What an optimal T2′ certificate looks like

Example 1: propiolactone with its C3–H7 bond stretched to 1.50 Å, in the valence orbitals of 6-31G

Propiolactone (C₃H₄O₂, SMILES O=C1CCO1, with its heavy atoms numbered from the left), with its C3–H7 bond stretched from 1.09 to 1.50 Å. Its nuclei are fixed at these points, in Å:
O1 0.006 0 −1.807
C2 0.008 0.005 −0.621
C3 0.028 1.057 0.475
C4 0.008 −0.17 1.393
O5 −0.009 −1.039 0.245
H6 0.929 1.665 0.504
H7 −1.184 1.939 0.519
H8 −0.889 −0.306 1.998
H9 0.902 −0.337 1.995
We keep 28 electrons in 24 localized RHF/6-31G valence orbitals, freeze 10 core electrons and leave out everything beyond the span of the intrinsic atomic orbitals (built on a minimal ANO-RCC basis). Filled in Hartree–Fock: 1 = sp(O1), 2 = p(O1), 3 = σ(O1–C2), 4 = π(O1–C2), 5 = σ(C2–C3), 6 = σ(C2–O5), 7 = σ(C3–C4), 8 = σ(C3–H6), 9 = σ(C3–H7), 10 = σ(C4–O5), 11 = σ(C4–H8), 12 = σ(C4–H9), 13 = sp(O5), 14 = p(O5). Empty: 15 = σ*(O1–C2), 16 = π*(O1–C2), 17 = σ*(C2–C3), 18 = σ*(C2–O5), 19 = σ*(C3–C4), 20 = σ*(C3–H6), 21 = σ*(C3–H7), 22 = σ*(C4–O5), 23 = σ*(C4–H8), 24 = σ*(C4–H9).

H is the Hamiltonian in these orbitals, defined by its integrals rounded to doubles, and E₀ is its lowest singlet energy, in this finite basis and not the continuum. Energies are in millihartree, measured from the Hartree–Fock energy, rounded to −265.43520 hartree. Hartree–Fock means the solution that our iterations reach, which need not be the lowest. Bounds are proved, rounding errors included, and other numbers are only computed. The bounds are rounded outwards, and the windows between them come from the printed numbers. A solve can stop short of its optimum, usually by under 0.1 millihartree, so two solves of the same program can differ slightly.

A lower bound L comes from a semidefinite program that writes H − L as a sum of squares, plus terms that vanish at this electron number and spin. The P, Q and G conditions supply the squares O†O in which O is a sum of terms a_p a_q (P), of terms a†_p a†_q (Q), or of terms a†_p a_q and a constant (G). The T2′ condition supplies (C + u)†(C + u) + (C + v)(C + v)†, whose three-body parts cancel. Here C is a sum of cubic terms a†_p a_q a_r, and u and v are sums of single annihilators. We use the doublet part of T2′, in which C has spin ½ and is a sum of terms E_pq a_r, where E_pq = a†_p↑ a_q↑ + a†_p↓ a_q↓. The dual program minimizes the energy over one- and two-electron density matrices that give the vanishing terms a zero mean and no allowed square a negative one. No real state need have these relaxed density matrices. A square's mean is a quadratic form in its coefficients, so each condition says that this form's matrix has no negative eigenvalue. To write it, we normal-order the terms with respect to Hartree–Fock, and count distinct products of spin-orbital operators as orthonormal.

An upper bound comes from a trial state, for which we try two or more choices of orbitals and starting point, suggested by a rough solve with T2′, and keep the most promising. Apart from the bound, we compute the state's second-order perturbation correction, from a random sample of its terms if there are too many to sum. After the rough solve, each solve starts near the trial state's density matrices or from an earlier solution, so a relaxed value that hardly affects the lower bound can stay too close to the trial state's.

A selected-CI trial state of about 1 million determinants in localized orbitals gives E₀ ≤ −308.9, and second-order perturbation theory would lower its energy by 2.4. P, Q and G give E₀ ≥ −420.1, so the window between the bounds is 111.2 wide. Adding T2′ gives E₀ ≥ −315.0, a window of 6.1.

Where the energy is. The pair energy of two occupied orbitals is the mean of the terms of H that move an electron from each into the empty orbitals.
pair (a selection) | in the trial state | relaxed, with P, Q and G | relaxed, with T2′ too
3,4: σ(O1–C2), π(O1–C2) | −18.7 | −20.0 | −18.9
4,4: π(O1–C2), π(O1–C2) | −19.5 | −21.5 | −19.5
5,5: σ(C2–C3), σ(C2–C3) | −13.6 | −19.9 | −13.9
8,8: σ(C3–H6), σ(C3–H6) | −14.7 | −19.8 | −14.9
9,9: σ(C3–H7), σ(C3–H7) | −25.7 | −28.5 | −25.9
11,11: σ(C4–H8), σ(C4–H8) | −15.2 | −19.9 | −15.4

Where the slack is. The certificate isn't unique, since a conserved quantity such as N̂ times an annihilator can be moved between C and u and v. We move all of those out of C, which makes its coefficients traceless. A block's weight is the sum of its squared coefficients, its rank counts its orthogonal squares that weigh over 1 millihartree, and its slack is the mean of its squares in the trial state. The slacks add up to the window, apart from rounding. A spin multiplet of squares counts once in the rank, and in full in the weight. With T2′, the ranks can depend on how many squares our solver starts with, and need not be what the optimum requires. With P, Q and G alone:
block | rank | weight | slack
singlet P | 35 | 1200 | 3.99
triplet P | 9 | 1300 | 2.72
singlet Q | 88 | 7200 | 10.35
triplet Q | 49 | 8600 | 9.47
singlet G | 143 | 25000 | 65.74
triplet G | 82 | 8600 | 18.86
With T2′:
block | rank | weight | slack
singlet P | 8 | 580 | 0.07
triplet P | 0 | under 1 | 0.00
singlet Q | 22 | 3800 | 0.15
triplet Q | 10 | 980 | 0.02
singlet G | 11 | 2300 | 0.92
triplet G | 7 | 140 | 0.01
T2′ | 24 | 25000 | 4.78

Dressed annihilators. The Hartree–Fock state is annihilated by a_s if s is empty and by a†_s if s is filled. So call a_s the leading term of s, in u if s is empty and in v if it is filled. Let Z be the Gram matrix of the T2′ squares' coefficients, shared equally between the two spins, and let W be its block on the leading terms. Column s of Z W⁻¹ defines a square τ_s with the coefficient 1 on the leading term of s and 0 on the other leading terms. With no repulsion, W could be f − μ on the empty orbitals and μ − f on the filled ones, for the Fock matrix f and a Fermi level μ. The table compares them. It then gives, in thousandths, the trial state's mean of the leading term's square alone (n_s or 1 − n_s, for one spin), its mean of τ_s, and the mean of τ_s at the relaxed density matrices of P, Q and G, where a negative value is a violation. We start the solver with each W_ss near |f_ss − μ|. We stop it once the bound has settled, so a W_ss that hardly affects the bound can still be well off its optimal value.
orbital | f_ss | W_ss | leading term alone | τ_s | τ_s, relaxed
1 sp(O1) | −828 | 466 | 2.2 | 0.15 | −0.7
2 p(O1) | −522 | 166 | 8.9 | 0.39 | −0.6
3 σ(O1–C2) | −1286 | 869 | 8.7 | 0.16 | −1.8
4 π(O1–C2) | −549 | 224 | 28.7 | 0.52 | −4.7
5 σ(C2–C3) | −824 | 453 | 13.7 | 0.37 | −11.1
6 σ(C2–O5) | −1056 | 655 | 12.2 | 0.27 | −5.0
7 σ(C3–C4) | −771 | 419 | 14.6 | 0.32 | −10.5
8 σ(C3–H6) | −738 | 428 | 11.5 | 0.20 | −7.0
9 σ(C3–H7) | −566 | 290 | 31.0 | 0.33 | −8.6
10 σ(C4–O5) | −945 | 559 | 15.0 | 0.28 | −5.7
11 σ(C4–H8) | −724 | 410 | 11.5 | 0.19 | −5.6
12 σ(C4–H9) | −728 | 415 | 11.4 | 0.19 | −5.7
13 sp(O5) | −808 | 436 | 2.9 | 0.19 | −0.9
14 p(O5) | −569 | 202 | 10.0 | 0.51 | −5.0
15 σ*(O1–C2) | 866 | 718 | 11.2 | 0.21 | −6.2
16 π*(O1–C2) | 234 | 170 | 38.4 | 0.92 | −11.4
17 σ*(C2–C3) | 554 | 445 | 15.9 | 0.41 | −11.9
18 σ*(C2–O5) | 582 | 458 | 18.4 | 0.38 | −12.2
19 σ*(C3–C4) | 523 | 413 | 14.9 | 0.32 | −8.6
20 σ*(C3–H6) | 591 | 509 | 11.2 | 0.18 | −4.5
21 σ*(C3–H7) | 277 | 225 | 31.8 | 0.45 | −2.5
22 σ*(C4–O5) | 448 | 317 | 17.8 | 0.42 | −8.2
23 σ*(C4–H8) | 593 | 516 | 11.5 | 0.17 | −5.0
24 σ*(C4–H9) | 592 | 516 | 11.4 | 0.17 | −5.3

Off the diagonal:
orbitals (a selection) | f_st | W_st
1,3 (occupied) | −294 | 275
6,10 (occupied) | −241 | 208
6,13 (occupied) | −233 | 215
10,13 (occupied) | −222 | 204
15,17 (empty) | 98 | 88
17,22 (empty) | 93 | 82
18,19 (empty) | −89 | −78
17,19 (empty) | −80 | −74

Double excitations. If the state has the amplitude t on the excitation i↑ j↓ → a↑ b↓, then to first order τ_a needs the term −t E_bj a_i and τ_i the term t E_jb a_a, in order to vanish on it. First-order perturbation theory with the diagonal of f gives t = −(ai|bj)/Δ, where Δ = f_aa + f_bb − f_ii − f_jj. The trial state's counterpart is ⟨a†_a↑ a†_b↓ a_j↓ a_i↑⟩.
i,j → a,b (a selection) | (ai|bj) | Δ | first-order t | trial state | coefficient in τ_a | in τ_i
3,3 → 15,15: σ(O1–C2), σ(O1–C2) → σ*(O1–C2), σ*(O1–C2) | 176 | 4304 | −0.041 | −0.050 | 0.037 | −0.061
3,4 → 15,16: σ(O1–C2), π(O1–C2) → σ*(O1–C2), π*(O1–C2) | 124 | 2935 | −0.042 | −0.047 | 0.032 | −0.063
4,2 → 16,18: π(O1–C2), p(O1) → π*(O1–C2), σ*(C2–O5) | 60 | 1887 | −0.032 | −0.033 | 0.023 | −0.041
4,4 → 16,16: π(O1–C2), π(O1–C2) → π*(O1–C2), π*(O1–C2) | 150 | 1566 | −0.096 | −0.124 | 0.080 | −0.152
5,5 → 17,17: σ(C2–C3), σ(C2–C3) → σ*(C2–C3), σ*(C2–C3) | 153 | 2756 | −0.056 | −0.078 | 0.070 | −0.077
6,6 → 18,18: σ(C2–O5), σ(C2–O5) → σ*(C2–O5), σ*(C2–O5) | 176 | 3276 | −0.054 | −0.069 | 0.057 | −0.080
7,7 → 19,19: σ(C3–C4), σ(C3–C4) → σ*(C3–C4), σ*(C3–C4) | 155 | 2588 | −0.060 | −0.085 | 0.078 | −0.077
8,8 → 20,20: σ(C3–H6), σ(C3–H6) → σ*(C3–H6), σ*(C3–H6) | 157 | 2658 | −0.059 | −0.088 | 0.075 | −0.066
9,9 → 21,21: σ(C3–H7), σ(C3–H7) → σ*(C3–H7), σ*(C3–H7) | 160 | 1686 | −0.095 | −0.157 | 0.139 | −0.132
10,10 → 22,22: σ(C4–O5), σ(C4–O5) → σ*(C4–O5), σ*(C4–O5) | 177 | 2786 | −0.064 | −0.088 | 0.080 | −0.091
11,11 → 23,23: σ(C4–H8), σ(C4–H8) → σ*(C4–H8), σ*(C4–H8) | 159 | 2634 | −0.060 | −0.090 | 0.073 | −0.076
12,12 → 24,24: σ(C4–H9), σ(C4–H9) → σ*(C4–H9), σ*(C4–H9) | 159 | 2640 | −0.060 | −0.089 | 0.073 | −0.075
14,6 → 16,18: p(O5), σ(C2–O5) → π*(O1–C2), σ*(C2–O5) | −73 | 2441 | 0.030 | 0.036 | −0.042 | 0.042
14,14 → 16,16: p(O5), p(O5) → π*(O1–C2), π*(O1–C2) | 52 | 1606 | −0.032 | −0.035 | 0.036 | −0.041

Other terms. These are the largest coefficients of E_pq a_r in some of the τ_s. Before each we give the integral (sr|pq), to which its product with a†_s contributes.

τ_9, led by σ(C3–H7):
p,q,r | (sr|pq) | coefficient
21,21,9: σ*(C3–H7), σ*(C3–H7), σ(C3–H7) | 545 | −0.20
9,21,21: σ(C3–H7), σ*(C3–H7), σ*(C3–H7) | 160 | −0.13
9,9,9: σ(C3–H7), σ(C3–H7), σ(C3–H7) | 552 | −0.12
21,9,21: σ*(C3–H7), σ(C3–H7), σ*(C3–H7) | 160 | −0.09
21,21,21: σ*(C3–H7), σ*(C3–H7), σ*(C3–H7) | −7 | 0.08
9,21,9: σ(C3–H7), σ*(C3–H7), σ(C3–H7) | 4 | 0.08
21,21,16: σ*(C3–H7), σ*(C3–H7), π*(O1–C2) | −36 | 0.07
20,20,21: σ*(C3–H6), σ*(C3–H6), σ*(C3–H7) | 113 | −0.06

τ_10, led by σ(C4–O5):
p,q,r | (sr|pq) | coefficient
13,13,22: sp(O5), sp(O5), σ*(C4–O5) | −181 | 0.13
14,14,22: p(O5), p(O5), σ*(C4–O5) | −165 | 0.12
11,11,22: σ(C4–H8), σ(C4–H8), σ*(C4–O5) | 92 | −0.12
12,12,22: σ(C4–H9), σ(C4–H9), σ*(C4–O5) | 91 | −0.12
23,23,22: σ*(C4–H8), σ*(C4–H8), σ*(C4–O5) | 90 | −0.12
24,24,22: σ*(C4–H9), σ*(C4–H9), σ*(C4–O5) | 91 | −0.12
6,6,22: σ(C2–O5), σ(C2–O5), σ*(C4–O5) | −145 | 0.12
18,18,22: σ*(C2–O5), σ*(C2–O5), σ*(C4–O5) | −119 | 0.10

τ_18, led by σ*(C2–O5):
p,q,r | (sr|pq) | coefficient
6,6,18: σ(C2–O5), σ(C2–O5), σ*(C2–O5) | 699 | 0.14
2,2,2: p(O1), p(O1), p(O1) | 96 | 0.09
10,10,6: σ(C4–O5), σ(C4–O5), σ(C2–O5) | −133 | −0.08
14,14,6: p(O5), p(O5), σ(C2–O5) | −148 | −0.08
1,1,2: sp(O1), sp(O1), p(O1) | 110 | 0.08
13,13,6: sp(O5), sp(O5), σ(C2–O5) | −168 | −0.07
3,3,6: σ(O1–C2), σ(O1–C2), σ(C2–O5) | 100 | 0.07
14,14,18: p(O5), p(O5), σ*(C2–O5) | 542 | 0.07

How the squares rebuild H. The term a†_s↑ a†_p↓ a_q↓ a_r↑ has the coefficient (sr|pq) in H. The T2′ squares supply it through products of a cubic term with a single operator from u or v, which can carry any of the four indices, and through products of two cubic terms. Up to rounding, the parts in each row add up to the integral.
integral (a selection) | value | single s | single r | single p | single q | two cubic terms | P | Q and G
(1,2|1,2) | 101 | 3 | 4 | 3 | 4 | −3 | 0 | 92
(1,4|1,16) | 55 | 12 | −1 | 10 | 9 | −1 | 0 | 25
(1,16|3,4) | 37 | 14 | 2 | 12 | 0 | 0 | 0 | 9
(3,4|15,16) | 49 | 4 | 2 | 24 | 14 | 4 | 0 | 1
(3,15|3,15) | 176 | 47 | 27 | 47 | 27 | −6 | 0 | 34
(10,22|10,22) | 177 | 44 | 25 | 44 | 25 | −2 | 3 | 39
(13,14|13,14) | 90 | 1 | 0 | 1 | 0 | 0 | 0 | 89
(15,16|15,16) | 42 | 16 | 3 | 16 | 3 | 3 | 2 | 1
(15,18|15,18) | 33 | 13 | 2 | 13 | 2 | 0 | 3 | 1

Example 2: biacetyl with its O3–C2–C4–O6 dihedral at 150°, in the valence orbitals of 6-31G

The definitions and methods carry over from above, with every symbol now referring to this example.

Biacetyl (C₄H₆O₂, SMILES CC(=O)C(C)=O, with its heavy atoms numbered from the left), turned about its C2–C4 bond so that the dihedral O3–C2–C4–O6 is 150° (from 151°). Its nuclei are fixed at these points, in Å:
C1 0.538 −1.827 −0.304
C2 −0.356 −0.683 0.06
O3 −1.527 −0.774 0.327
C4 0.356 0.683 0.06
C5 −0.538 1.827 −0.304
O6 1.527 0.774 0.327
H7 1.122 −1.553 −1.18
H8 −0.039 −2.729 −0.483
H9 1.239 −1.999 0.513
H10 −1.122 1.553 −1.18
H11 0.039 2.729 −0.483
H12 −1.239 1.999 0.513
We keep 34 electrons in 30 delocalized RHF/6-31G valence orbitals, freeze 12 core electrons and leave out everything beyond the span of the intrinsic atomic orbitals (built on a minimal ANO-RCC basis). They are named by their main parts. Filled in Hartree–Fock: 1 = σ(C2–O3) + σ(C2–C4) + sp(O3) + σ(C4–O6) + sp(O6), 2 = σ(C2–O3) + sp(O3) − σ(C4–O6) − sp(O6), 3 = σ(C1–C2) + σ(C1–H7) + σ(C1–H8) + σ(C1–H9) + σ(C2–C4) − sp(O3) + σ(C4–C5) + σ(C5–H10) + σ(C5–H11) + σ(C5–H12) − sp(O6), 4 = σ(C1–C2) + σ(C1–H7) + σ(C1–H8) + σ(C1–H9) − σ(C4–C5) − σ(C5–H10) − σ(C5–H11) − σ(C5–H12), 5 = σ(C1–H8) − σ(C2–C4) + σ(C5–H11), 6 = σ(C1–C2) − σ(C1–H7) − σ(C1–H8) − σ(C1–H9) + σ(C2–O3) − sp(O3) − σ(C4–C5) − σ(C4–O6) + σ(C5–H10) + σ(C5–H11) + σ(C5–H12) + sp(O6), 7 = σ(C1–C2) − σ(C1–H7) − σ(C1–H9) + σ(C2–O3) − σ(C2–C4) − sp(O3) − p(O3) + σ(C4–C5) + σ(C4–O6) − σ(C5–H10) − σ(C5–H12) − sp(O6) + p(O6), 8 = σ(C1–C2) − σ(C1–H7) − σ(C1–H8) − σ(C2–O3) + sp(O3) − p(O3) − σ(C4–C5) + σ(C4–O6) + σ(C5–H10) + σ(C5–H11) − sp(O6) − p(O6), 9 = σ(C1–C2) + σ(C1–H7) − σ(C1–H9) − π(C2–O3) + sp(O3) + σ(C4–C5) − π(C4–O6) + σ(C5–H10) − σ(C5–H12) + sp(O6), 10 = σ(C1–C2) − σ(C1–H7) − σ(C1–H8) − σ(C2–O3) + π(C2–O3) + sp(O3) − p(O3) + σ(C4–C5) − σ(C4–O6) + π(C4–O6) − σ(C5–H10) − σ(C5–H11) + sp(O6) + p(O6), 11 = σ(C1–H7) − σ(C1–H9) − π(C2–O3) + π(C4–O6) − σ(C5–H10) + σ(C5–H12), 12 = σ(C1–H7) − σ(C1–H8) − σ(C5–H10) + σ(C5–H11), 13 = σ(C1–H7) − σ(C1–H8) + σ(C1–H9) − σ(C2–C4) + σ(C5–H10) − σ(C5–H11) + σ(C5–H12), 14 = σ(C1–H7) − σ(C1–H9) + π(C2–O3) + π(C4–O6) + σ(C5–H10) − σ(C5–H12), 15 = σ(C1–C2) + p(O3) − σ(C4–C5) + p(O6), 16 = σ(C1–H9) − π(C2–O3) + π(C4–O6) − σ(C5–H12), 17 = σ(C1–C2) − σ(C2–C4) + p(O3) + σ(C4–C5) − p(O6). Empty: 18 = π*(C2–O3) + π*(C4–O6), 19 = π*(C2–O3) − π*(C4–O6), 20 = σ*(C1–C2) − σ*(C2–C4) + σ*(C4–C5), 21 = σ*(C1–H7) + σ*(C1–H8) + σ*(C1–H9) + σ*(C5–H10) + σ*(C5–H11) + σ*(C5–H12), 22 = σ*(C1–C2) − σ*(C1–H8) − σ*(C2–O3) + σ*(C4–C5) + σ*(C4–O6) + σ*(C5–H11), 23 = σ*(C1–C2) − σ*(C1–H8) − σ*(C2–O3) − σ*(C4–C5) − σ*(C4–O6) − σ*(C5–H11), 24 = σ*(C1–C2) + σ*(C1–H7) + σ*(C1–H8) + σ*(C1–H9) + σ*(C4–C5) − σ*(C5–H10) − σ*(C5–H11) − σ*(C5–H12), 25 = σ*(C1–H7) − σ*(C1–H9) + σ*(C5–H10) − σ*(C5–H12), 26 = σ*(C1–C2) − σ*(C1–H7) + σ*(C2–O3) + σ*(C2–C4) + σ*(C4–C5) − σ*(C4–O6) + σ*(C5–H10), 27 = σ*(C1–C2) + σ*(C1–H7) + σ*(C1–H8) − σ*(C1–H9) + π*(C2–O3) + σ*(C2–C4) + σ*(C4–C5) − π*(C4–O6) − σ*(C5–H10) − σ*(C5–H11) + σ*(C5–H12), 28 = σ*(C1–C2) − σ*(C1–H7) + σ*(C1–H8) − σ*(C4–C5) − σ*(C5–H10) + σ*(C5–H11), 29 = σ*(C1–H8) − σ*(C2–O3) + σ*(C2–C4) + σ*(C4–O6) − σ*(C5–H11), 30 = σ*(C2–O3) + σ*(C4–O6).

Energies are in millihartree, measured from the Hartree–Fock energy, rounded to −304.53992 hartree.

A selected-CI trial state of about 500,000 determinants in localized orbitals gives E₀ ≤ −362.4, and second-order perturbation theory would lower its energy by 4.1. P, Q and G give E₀ ≥ −498.7, so the window between the bounds is 136.3 wide. Adding T2′ gives E₀ ≥ −371.4, a window of 9.0.

Where the energy is.
pair (a selection) | in the trial state | relaxed, with P, Q and G | relaxed, with T2′ too
9,11 | −5.9 | −7.0 | −6.0
9,14 | −7.2 | −7.1 | −7.2
9,16 | −8.2 | −8.1 | −8.1
10,16 | −5.2 | −7.2 | −5.5
11,14 | −5.8 | −6.5 | −5.9
12,13 | −8.1 | −10.0 | −8.3
14,14 | −5.9 | −6.6 | −6.0
14,16 | −13.4 | −15.4 | −13.7
15,16 | −3.4 | −6.3 | −3.6
16,16 | −11.0 | −12.6 | −11.3

Where the slack is. With P, Q and G alone:
block | rank | weight | slack
singlet P | 44 | 1900 | 5.52
triplet P | 17 | 3800 | 6.97
singlet Q | 106 | 7900 | 12.12
triplet Q | 55 | 7100 | 6.74
singlet G | 194 | 33000 | 81.92
triplet G | 113 | 11000 | 22.91
With T2′:
block | rank | weight | slack
singlet P | 13 | 770 | 0.10
triplet P | 0 | under 1 | 0.00
singlet Q | 30 | 4400 | 0.21
triplet Q | 9 | 660 | 0.01
singlet G | 15 | 2800 | 1.22
triplet G | 9 | 250 | 0.01
T2′ | 30 | 33000 | 7.37

Dressed annihilators.
orbital | f_ss | W_ss | leading term alone | τ_s | τ_s, relaxed
1 | −1458 | 1009 | 4.6 | 0.10 | −1.3
2 | −1439 | 993 | 4.7 | 0.10 | −1.4
3 | −1055 | 661 | 7.3 | 0.20 | −5.3
4 | −1034 | 650 | 7.3 | 0.18 | −4.7
5 | −881 | 497 | 9.0 | 0.30 | −6.8
6 | −729 | 360 | 8.1 | 0.35 | −4.3
7 | −703 | 319 | 7.7 | 0.28 | −3.0
8 | −669 | 296 | 8.8 | 0.34 | −3.9
9 | −648 | 302 | 18.3 | 0.41 | −5.2
10 | −616 | 250 | 11.2 | 0.41 | −4.1
11 | −602 | 275 | 15.4 | 0.29 | −5.8
12 | −593 | 265 | 11.4 | 0.23 | −4.8
13 | −558 | 228 | 11.8 | 0.27 | −4.1
14 | −524 | 199 | 26.6 | 0.52 | −6.2
15 | −510 | 124 | 7.6 | 0.57 | −2.0
16 | −507 | 178 | 35.3 | 0.79 | −8.0
17 | −404 | 38 | 10.3 | 1.22 | −4.6
18 | 112 | 90 | 46.5 | 1.33 | 11.4
19 | 252 | 198 | 31.8 | 0.77 | −16.8
20 | 487 | 424 | 14.7 | 0.55 | −12.7
21 | 576 | 527 | 10.4 | 0.16 | −4.8
22 | 590 | 523 | 12.1 | 0.29 | −5.7
23 | 591 | 527 | 12.4 | 0.33 | −7.3
24 | 599 | 553 | 10.5 | 0.18 | −6.9
25 | 621 | 558 | 11.1 | 0.21 | −3.8
26 | 634 | 557 | 13.1 | 0.37 | −9.2
27 | 648 | 575 | 11.7 | 0.27 | −6.0
28 | 662 | 593 | 11.3 | 0.27 | −6.8
29 | 833 | 724 | 10.1 | 0.25 | −5.6
30 | 952 | 825 | 9.5 | 0.23 | −5.3

Double excitations.
i,j → a,b (a selection) | (ai|bj) | Δ | first-order t | trial state | coefficient in τ_a | in τ_i
5,5 → 20,20 | 52 | 2736 | −0.019 | −0.024 | 0.021 | −0.024
9,9 → 18,18 | 44 | 1520 | −0.029 | −0.032 | 0.021 | −0.038
9,9 → 19,19 | 32 | 1800 | −0.018 | −0.023 | 0.019 | −0.023
9,11 → 18,19 | 28 | 1614 | −0.017 | −0.021 | 0.016 | −0.023
9,14 → 18,18 | −39 | 1396 | 0.028 | 0.036 | −0.022 | 0.040
9,14 → 19,19 | −26 | 1676 | 0.016 | 0.024 | −0.018 | 0.021
9,16 → 18,19 | 43 | 1519 | −0.028 | −0.040 | 0.028 | −0.039
11,11 → 25,25 | 49 | 2446 | −0.020 | −0.027 | 0.026 | −0.020
11,11 → 27,27 | 40 | 2500 | −0.016 | −0.021 | 0.020 | −0.015
11,16 → 19,19 | 25 | 1613 | −0.015 | −0.019 | 0.017 | −0.020
14,11 → 18,19 | −21 | 1490 | 0.014 | 0.020 | −0.012 | 0.021
14,14 → 18,18 | 52 | 1272 | −0.041 | −0.053 | 0.036 | −0.065
14,14 → 19,19 | 42 | 1552 | −0.027 | −0.038 | 0.033 | −0.038
16,9 → 18,19 | 33 | 1519 | −0.022 | −0.034 | 0.021 | −0.037
16,11 → 18,18 | 29 | 1333 | −0.022 | −0.033 | 0.018 | −0.039
16,14 → 18,19 | −55 | 1395 | 0.039 | 0.055 | −0.043 | 0.062
16,16 → 18,18 | 81 | 1238 | −0.065 | −0.092 | 0.063 | −0.111
16,16 → 19,19 | 57 | 1518 | −0.038 | −0.049 | 0.046 | −0.052
17,17 → 20,20 | 31 | 1782 | −0.017 | −0.022 | 0.025 | −0.025
17,17 → 26,26 | 34 | 2076 | −0.016 | −0.020 | 0.022 | −0.021

Other terms.

τ_11:
p,q,r | (sr|pq) | coefficient
25,27,14 | 86 | −0.05
24,21,14 | 87 | −0.05
21,24,14 | 87 | −0.05
27,25,14 | 86 | −0.05
25,25,11 | 303 | −0.05
25,27,9 | 103 | −0.04
27,25,9 | 103 | −0.04
17,15,18 | 26 | −0.04

τ_16:
p,q,r | (sr|pq) | coefficient
1,2,18 | 97 | −0.11
16,18,18 | 81 | −0.11
2,1,18 | 97 | −0.11
17,15,18 | 74 | −0.11
15,17,18 | 74 | −0.09
15,7,18 | −62 | 0.07
9,16,18 | 53 | −0.07
14,16,18 | −59 | 0.07

τ_18:
p,q,r | (sr|pq) | coefficient
2,1,19 | 157 | 0.18
1,2,19 | 157 | 0.17
16,14,19 | −105 | −0.14
14,16,19 | −105 | −0.13
1,2,16 | 97 | 0.12
2,2,18 | 387 | 0.12
2,1,16 | 97 | 0.12
6,7,19 | 98 | 0.12

How the squares rebuild H.
integral (a selection) | value | single s | single r | single p | single q | two cubic terms | P | Q and G
(1,2|1,2) | 284 | 16 | 15 | 16 | 15 | 124 | 0 | 97
(1,2|15,17) | 164 | 13 | 12 | 14 | 2 | 85 | 0 | 38
(1,2|16,18) | 97 | 14 | 4 | 27 | 12 | 28 | 0 | 13
(1,2|18,19) | 157 | 13 | 9 | 16 | 33 | 78 | 0 | 9
(1,2|29,30) | −176 | −13 | −12 | −31 | −35 | −81 | 0 | −4
(5,20|18,19) | 50 | 22 | 14 | 0 | 3 | 3 | 0 | 9
(14,18|16,19) | −53 | −12 | −4 | −12 | −9 | −10 | 0 | −6
(15,17|16,18) | 74 | 10 | 1 | 20 | 10 | 25 | 0 | 9
(16,18|16,18) | 81 | 21 | 6 | 21 | 6 | 17 | 1 | 9
(17,20|22,23) | 51 | 6 | 28 | 0 | 4 | 5 | 0 | 8
(21,24|21,24) | 160 | 10 | 9 | 10 | 9 | 88 | 27 | 7
(22,23|22,23) | 168 | 17 | 16 | 17 | 16 | 67 | 25 | 9